Free energy of a mixed-spin Heisenberg cluster of seven sites

Quantum spins a, b, c, d, e, g of size 1 and f of size 3/2 have H = ΣJ S·S′ = 2 (a·b + a·e + b·c + c·d + d·e) + a·f + c·f + d·f + e·f + f·g. With ħ and Boltzmann's constant 1, bound F = −T ln Z at T = 4.

Bounds are rounded outwards (lower ones down, upper ones up), and the gaps between them come from the printed numbers.

There are 3⁶ × 4 = 2916 states. With X = S(S + 1) = 2 and 15/4, the means mₙ of Hⁿ over them are m₁ = 0, m₂ = ΣJ²XX′/3 = (5×4×2² + 5×2×(15/4))/3 = 235/6 and, with three triangles, aef, cdf and def, m₃ = (2/3)ΣΠ(JX) − ΣJ³XX′/6 = (2/3)(3×30) − (395/2)/6 = 325/12. Exact integer traces give the next ones as 309575/72, 4651285/432, 616891145/864, 17707530715/5184.

Adding angular momenta, 2 b·(a + c) ≥ −6, 2 e·(a + d) ≥ −6, f·(a + c + d + e + g) ≥ −9 and 2 c·d ≥ −4, so H ≥ −25. Parallel spins give the ceiling 35/2.

Z/2916 is the mean over the spectrum of φ(x) = exp(−(1/4)x), whose derivatives alternate in sign. A Gauss, Radau or Lobatto rule replaces the spectrum by a few weighted nodes with the same first K moments. It fixes none, one or both of those two ends as nodes, and the others are the roots of an orthogonal polynomial. By Hermite's remainder it overestimates Z if it has a node at −25, and otherwise underestimates it.
K = 2: Radau gives (47/797) φ(−25) + (750/797) φ(47/30) ≈ 30.548 + 0.636, so F ≥ −45.672.
   Radau gives (735/829) φ(−47/21) + (94/829) φ(35/2) ≈ 1.5514 + 0.0014, so F ≤ −33.672.
K = 3: Lobatto gives 0.02438 φ(−25) + 0.8994 φ(−385/478) + 0.07623 φ(35/2) ≈ 12.63 + 1.10 + 0.001, so F ≥ −42.391.
   Gauss, from the roots of 282x² − 195x − 11045, gives 0.5276 φ(−5.922) + 0.4724 φ(6.614) ≈ 2.3189 + 0.0904, so F ≤ −35.429.
K = 4: Radau, from the roots of 102048x² − 367230x − 3532105, gives 0.006694 φ(−25) + 0.6283 φ(−4.353) + 0.3650 φ(7.952) ≈ 3.468 + 1.865 + 0.050, so F ≥ −38.645.
   Radau, from the roots of 86286x² + 355665x − 2449985, gives 0.35694 φ(−7.7742) + 0.6123 φ(3.652) + 0.03078 φ(35/2) ≈ 2.4927 + 0.2457 + 0.0004, so F ≤ −35.941.
K = 5: Lobatto, from the roots of x² + 1.696x − 30.35, gives 0.002591 φ(−25) + 0.4447 φ(−6.422) + 0.5285 φ(4.726) + 0.02418 φ(35/2) ≈ 1.342 + 2.215 + 0.162 + 0.0003, so F ≥ −37.167.
   Gauss, from the roots of x³ − 2.45111x² − 108.083x + 68.9183, gives 0.21637 φ(−9.581) + 0.63706 φ(0.6309) + 0.14657 φ(11.40) ≈ 2.374 + 0.544 + 0.008, so F ≤ −36.206.
K = 6: Radau, from the roots of x³ − 5.8813x² − 95.739x + 187.65, gives 0.0009344 φ(−25) + 0.2892 φ(−8.325) + 0.6021 φ(1.820) + 0.1078 φ(12.39) ≈ 0.484 + 2.318 + 0.382 + 0.005, so F ≥ −36.551.
   Radau, from the roots of x³ + 5.037x² − 77.22x − 143.7, gives 0.13631 φ(−10.908) + 0.5600 φ(−1.732) + 0.2888 φ(7.604) + 0.01492 φ(35/2) ≈ 2.084 + 0.863 + 0.043 + 0.0002, so F ≤ −36.293.

Twenty traces took 6 s. Gaps are relative to −T ln 2916 − F, which is 4.42 at the last row's midpoint, and K = 11 is skipped.
K | F ≥ | F ≤ | gap
6 | −36.551 | −36.293 | 5.8%
7 | −36.385 | −36.321 | 1.4%
8 | −36.345 | −36.330 | 0.34%
9 | −36.3348 | −36.3320 | 0.063%
10 | −36.33303 | −36.33247 | 0.013%
12 | −36.332591 | −36.332575 | 0.00036%
13 | −36.3325798 | −36.3325775 | 5.2×10⁻⁵%
For the lower bound at K = 6, the bond-by-bond floor −65/2 gives −36.838, and the floor −16.70 from a certified diagonalization gives −36.395.

The susceptibility has χT = tr M²e^(−H/T)/Z, with M = ΣSᶻ. The same rules bound that trace, on the spectrum weighted by M², and it is divided by the opposite bound on Z. The mean of M² over all states is ΣX/3 = 21/4, that of M²H is (2/9)ΣJXX′ = 155/9, and higher powers of H give 59195/216, 1005325/432, 99951295/2592, 7215892205/15552. With K = 12:
T | F ≥ | F ≤ | χT ≥ | χT ≤
16 | −128.851 | −128.850 | 4.299 | 4.300
8 | −66.177 | −66.176 | 3.568 | 3.569
4 | −36.333 | −36.332 | 2.571 | 2.572
2 | −23.47 | −23.45 | 1.54 | 1.58
1 | −20.64 | −18.69 | 0.10 | 11.36